Quantum bond vibrations in [16]annulene, C₁₆H₁₆

In a Su–Schrieffer–Heeger model without Coulomb terms, 16 π electrons in all, each of spin ½, move on 16 carbon atoms, bonded along 1–2–3–4–5–6–7–8–9–10–11–12–13–14–15–16–1. The one-electron matrix h has −t on each of the 16 bonds, and each t is the coordinate of its own untruncated oscillator, with the potential (t − 1)²/κ and the quantum ω. In units of an unstrained bond's hopping, κ = 1 and ω = 0.1. Enclose the ground energy E, counted from the free oscillators' zero-point energy.

Bounds are rounded outwards (lower ones down, upper ones up), and both terms of a bond's energy are rounded so as to lower it. The tables' gaps come from the printed numbers.

At t = 1, det(x + h) = x²(x − 2)(x + 2)(x² − 2)²(x⁴ − 4x² + 2)². The occupied Hückel levels are −2.000, −1.848, −1.848, −1.414, −1.414, −0.765, −0.765, 0, which before rounding give −20.109. A Lewis structure that doubles 1–16, 2–3, 4–5, 6–7, 8–9, 10–11, 12–13, 14–15, at t = 2, gives E ≤ −8·3 = −24.

At any geometry the electrons' energy is at least −tr|X|, with X = h − μ, and tr|X| ≤ tr(A + XA⁻¹X)/2 for every matrix A > 0. That is quadratic in the t's, so H lies above a set of softened harmonic oscillators. For μ = 0 and a diagonal A, each atom adds −A/2. A bond gains −ct², with c the mean of 1/A on its two atoms, and its ground energy is −c/(1 − κc) + (ω/2)(√(1 − κc) − 1).
A = 2.4, as in McClelland's bound, gives E ≥ −16·1.2 − 16(0.7143 + 0.0119) = −30.8192.

From above, relaxing the bonds to t = 1 + κp, with p the bond order, moves the levels to −3.24, −3.00, −3.00, −2.32, −2.32, −1.31, −1.31, −0.46, at an elastic cost of 7.022. From the unrounded levels, that determinant gives E ≤ −26.896, and mixing in states with one phonon and one electron–hole pair gives E ≤ −26.958 (30 ms). The unrounded levels' HOMO–LUMO gap goes from 0 to 0.922. The tables give upper minus lower bound relative to the upper bound's gain over Hückel, here 6.849. The choice A = |X|, with μ at the Fermi level, makes the inequality exact at one geometry. At the relaxed one its diagonal is 2.12, 2.12, 2.12, 2.12, 2.12, 2.12, 2.12, 2.12, 2.12, 2.12, 2.12, 2.12, 2.12, 2.12, 2.12, 2.12. The first row is worked above, and the last bound is a separate certificate with a full matrix A.
A | E ≥ | gap
a number | −30.8192 | 56%
|X| with every t ≈ 1.62 | no bound: A is singular | undefined
|X| at the relaxed geometry | no bound: the oscillators are unstable | undefined
optimized (10 ms) | −27.296 | 4.9%

The optimized A leaves frequencies of 0.08, 0.17, 0.17, 0.31, 0.31, 0.44, 0.44, 0.56, 0.56, 0.66, 0.66, 0.73, 0.73, 0.77, 0.77, 0.79 times ω. Against the determinant it loses 0.400, 1.6% of that in the potential's minimum and 98.4% in zero-point energy, while the phonon admixture gains 0.062. Uncertified:
bonds | relaxed t | mean t in the lower bound
1–2, 3–4, 5–6, 7–8, 9–10, 11–12, 13–14, 15–16 | 1.39 | 1.62
1–16, 2–3, 4–5, 6–7, 8–9, 10–11, 12–13, 14–15 | 1.85 | 1.62

one change | range of relaxed t | E ≥, relaxed A | E ≥, optimized A | E ≤ | gap
ω = 0.03 | as above | unstable | −27.017 | −26.915 | 1.5%
ω = 0.3 | as above | unstable | −28.013 | −27.066 | 14%
ω = 0.5 | as above | unstable | −28.635 | −27.158 | 21%
ω = 1 | as above | unstable | −29.998 | −27.344 | 37%
κ = 0.1 | 1.05 to 1.08 | unstable | −20.918 | −20.779 | 21%
κ = 0.2 | 1.10 to 1.15 | unstable | −21.645 | −21.452 | 14%
κ = 0.3 | 1.14 to 1.23 | unstable | −22.358 | −22.127 | 11%
κ = 1.2 | 1.44 to 2.04 | unstable | −28.725 | −28.376 | 4.2%
κ = 1.5 | 1.50 to 2.34 | unstable | −30.898 | −30.535 | 3.5%